Local energies for hard-core bosons on a graph of five sites and six bonds

The bonds ⟨ij⟩ are 1–2, 1–3, 2–3, 2–4, 3–4, 3–5. N bosons, at most one to a site, have H = Σ [V nᵢnⱼ − t(bᵢ†bⱼ + bⱼ†bᵢ)]. Enclose the lowest eigenvalue E₀ for
  (a) N = 3; t = 3; V = −1
  (b) N = 3; t = 3 on 2–3, 2 on 1–3, 3–4 and 1 elsewhere; V = −1 on 3–5, 1 on 1–2, 2–4 and 3 elsewhere
  (c) N = 3; t = 1 on 1–2, 2–4, 3 on 1–3, 3–4 and 2 elsewhere; V = 3 on 1–2, 2–4, −2 on 1–3, 3–4 and 6 elsewhere

Bounds are rounded outwards (lower ones down, upper ones up). Percentages come from the rounded numbers as printed.

(a) No off-diagonal element is positive, so by Perron–Frobenius some ground state is nonnegative and has every symmetry. Up to the site permutation (1 4), the amplitudes (with their weights) are ψ₁ on 11100 (2), ψ₂ on 11010 (1), ψ₃ on 11001 (2), ψ₄ on 10110 (1), ψ₅ on 10101 (2), ψ₆ on 10011 (1), ψ₇ on 01101 (1). The weight w counts the configurations that share an amplitude. H is symmetric for the squared norm Σ wψ², and ⟨H⟩ = Σ wψ(Hψ)/Σ wψ². On the amplitudes, H acts as
  (Hψ)₁ = −3ψ₁ − 3ψ₂ − 3ψ₃ − 3ψ₄
  (Hψ)₂ = −6ψ₁ − 2ψ₂ − 3ψ₄
  (Hψ)₃ = −3ψ₁ − ψ₃ − 3ψ₅ − 3ψ₆ − 3ψ₇
  (Hψ)₄ = −6ψ₁ − 3ψ₂ − 2ψ₄ − 3ψ₆
  (Hψ)₅ = −3ψ₃ − 2ψ₅ − 3ψ₆ − 3ψ₇
  (Hψ)₆ = −6ψ₃ − 3ψ₄ − 6ψ₅
  (Hψ)₇ = −6ψ₃ − 6ψ₅ − 2ψ₇
The row sums are −12, −11, −13, −14, −11, −15, −14, so E₀ ≥ −15 (Gershgorin).

For any positive ψ, the lowest level is a weighted average of the entry-by-entry ratios Hψ/ψ, as the overlap of ψ with that nonnegative ground state shows. So the least ratio is a lower bound (Barta), while ⟨H⟩ is an upper bound. ψ = (4, 4, 5, 5, 5, 6, 6) gives Hψ = (−54, −47, −68, −64, −61, −75, −72), with ratios −13.5, −11.75, −13.6, −12.8, −12.2, −12.5, −12. The least gives E₀ ≥ −68/5 = −13.6, and ⟨H⟩ = (−432 − 188 − 680 − 320 − 610 − 450 − 432)/(32 + 16 + 50 + 25 + 50 + 36 + 36) = −3112/245 ≤ −12.7020.

ψ = (14, 13, 16, 17, 14, 18, 17) gives Hψ = (−180, −161, −205, −211, −181, −231, −214), with ratios of about −12.86, −12.38, −12.81, −12.41, −12.93, −12.83, −12.59. The least gives E₀ ≥ −181/14 ≥ −12.9286, and ⟨H⟩ = (−5040 − 2093 − 6560 − 3587 − 5068 − 4158 − 3638)/(392 + 169 + 512 + 289 + 392 + 324 + 289) ≤ −12.7351.

ψ = (62, 55, 73, 73, 65, 82, 77) gives Hψ = (−789, −701, −931, −929, −826, −1047, −982), with ratios of about −12.73, −12.75, −12.75, −12.73, −12.71, −12.77, −12.75. The least gives E₀ ≥ −1047/82 ≥ −12.7683, and ⟨H⟩ = (−97836 − 38555 − 135926 − 67817 − 107380 − 85854 − 75614)/(7688 + 3025 + 10658 + 5329 + 8450 + 6724 + 5929) ≤ −12.7394.

Hence −12.7683 ≤ E₀ ≤ −12.7394, a gap of 0.30% of the trial energy's depth below the best unsymmetrized configuration (at −3). Numerically (uncertified) E₀ ≈ −12.73944, so the lower bound has over 99% of the slack.

(b) Now
  (Hψ)₁ = 7ψ₁ − 2ψ₂ − ψ₃ − ψ₄
  (Hψ)₂ = −4ψ₁ + 2ψ₂ − 3ψ₄
  (Hψ)₃ = −ψ₁ + ψ₃ − 3ψ₅ − ψ₆ − 2ψ₇
  (Hψ)₄ = −2ψ₁ − 3ψ₂ + 6ψ₄ − ψ₆
  (Hψ)₅ = −3ψ₃ + 2ψ₅ − 2ψ₆ − ψ₇
  (Hψ)₆ = −2ψ₃ − ψ₄ − 4ψ₅
  (Hψ)₇ = −4ψ₃ − 2ψ₅ + 2ψ₇
The row sums are 3, −5, −6, 0, −4, −7, −4, so E₀ ≥ −7.

ψ = (1, 1, 5, 1, 4, 5, 4) gives Hψ = (−1, −5, −21, −4, −21, −27, −20), with ratios −1, −5, −4.2, −4, −5.25, −5.4, −5. The least gives E₀ ≥ −27/5 = −5.4, and ⟨H⟩ = (−2 − 5 − 210 − 4 − 168 − 135 − 80)/(2 + 1 + 50 + 1 + 32 + 25 + 16) = −604/127 ≤ −4.7559.

ψ = (2, 3, 14, 3, 13, 17, 12) gives Hψ = (−9, −11, −68, −12, −62, −83, −58), with ratios of about −4.5, −3.67, −4.86, −4, −4.77, −4.88, −4.83. The least gives E₀ ≥ −83/17 ≥ −4.8824, and ⟨H⟩ = (−36 − 33 − 1904 − 36 − 1612 − 1411 − 696)/(8 + 9 + 392 + 9 + 338 + 289 + 144) = −5728/1189 ≤ −4.8174.

ψ = (7, 9, 51, 10, 47, 62, 44) gives Hψ = (−30, −40, −247, −43, −227, −300, −210), with ratios of about −4.29, −4.44, −4.84, −4.3, −4.83, −4.84, −4.77. The least gives E₀ ≥ −247/51 ≥ −4.8432, and ⟨H⟩ = (−420 − 360 − 25194 − 430 − 21338 − 18600 − 9240)/(98 + 81 + 5202 + 100 + 4418 + 3844 + 1936) ≤ −4.8205.

Hence −4.8432 ≤ E₀ ≤ −4.8205, a gap of 0.47% of the trial energy's depth below the best unsymmetrized configuration (at 0). Numerically E₀ ≈ −4.8215, so the lower bound has 96% of the slack.

(c) Now
  (Hψ)₁ = 7ψ₁ − 3ψ₂ − 2ψ₃ − ψ₄
  (Hψ)₂ = −6ψ₁ + 6ψ₂ − 2ψ₄
  (Hψ)₃ = −2ψ₁ + 3ψ₃ − 2ψ₅ − ψ₆ − 3ψ₇
  (Hψ)₄ = −2ψ₁ − 2ψ₂ − 4ψ₄ − 2ψ₆
  (Hψ)₅ = −2ψ₃ + 4ψ₅ − 3ψ₆ − ψ₇
  (Hψ)₆ = −2ψ₃ − 2ψ₄ − 6ψ₅
  (Hψ)₇ = −6ψ₃ − 2ψ₅ + 12ψ₇
The row sums are 1, −2, −5, −10, −2, −10, 4, so E₀ ≥ −10.

ψ = (1, 1, 1, 3, 1, 2, 1) gives Hψ = (−1, −6, −6, −20, −5, −14, 4), with ratios of about −1, −6, −6, −6.67, −5, −7, 4. The least gives E₀ ≥ −7, and ⟨H⟩ = (−2 − 6 − 12 − 60 − 10 − 28 + 4)/(2 + 1 + 2 + 9 + 2 + 4 + 1) = −38/7 ≤ −5.4285.

ψ = (3, 4, 4, 15, 4, 10, 2) gives Hψ = (−14, −24, −18, −94, −24, −62, −8), with ratios of about −4.67, −6, −4.5, −6.27, −6, −6.2, −4. The least gives E₀ ≥ −94/15 ≥ −6.2667, and ⟨H⟩ = (−84 − 96 − 144 − 1410 − 192 − 620 − 16)/(18 + 16 + 32 + 225 + 32 + 100 + 4) = −6.

ψ = (12, 18, 14, 72, 17, 45, 7) gives Hψ = (−70, −108, −82, −438, −102, −274, −34), with ratios of about −5.83, −6, −5.86, −6.08, −6, −6.09, −4.86. The least gives E₀ ≥ −274/45 ≥ −6.0889, and ⟨H⟩ = (−1680 − 1944 − 2296 − 31536 − 3468 − 12330 − 238)/(288 + 324 + 392 + 5184 + 578 + 2025 + 49) ≤ −6.0511.

Hence −6.0889 ≤ E₀ ≤ −6.0511, a gap of 1.8% of the trial energy's depth below the best unsymmetrized configuration (at −4). Numerically E₀ ≈ −6.0526, so the lower bound has 96% of the slack.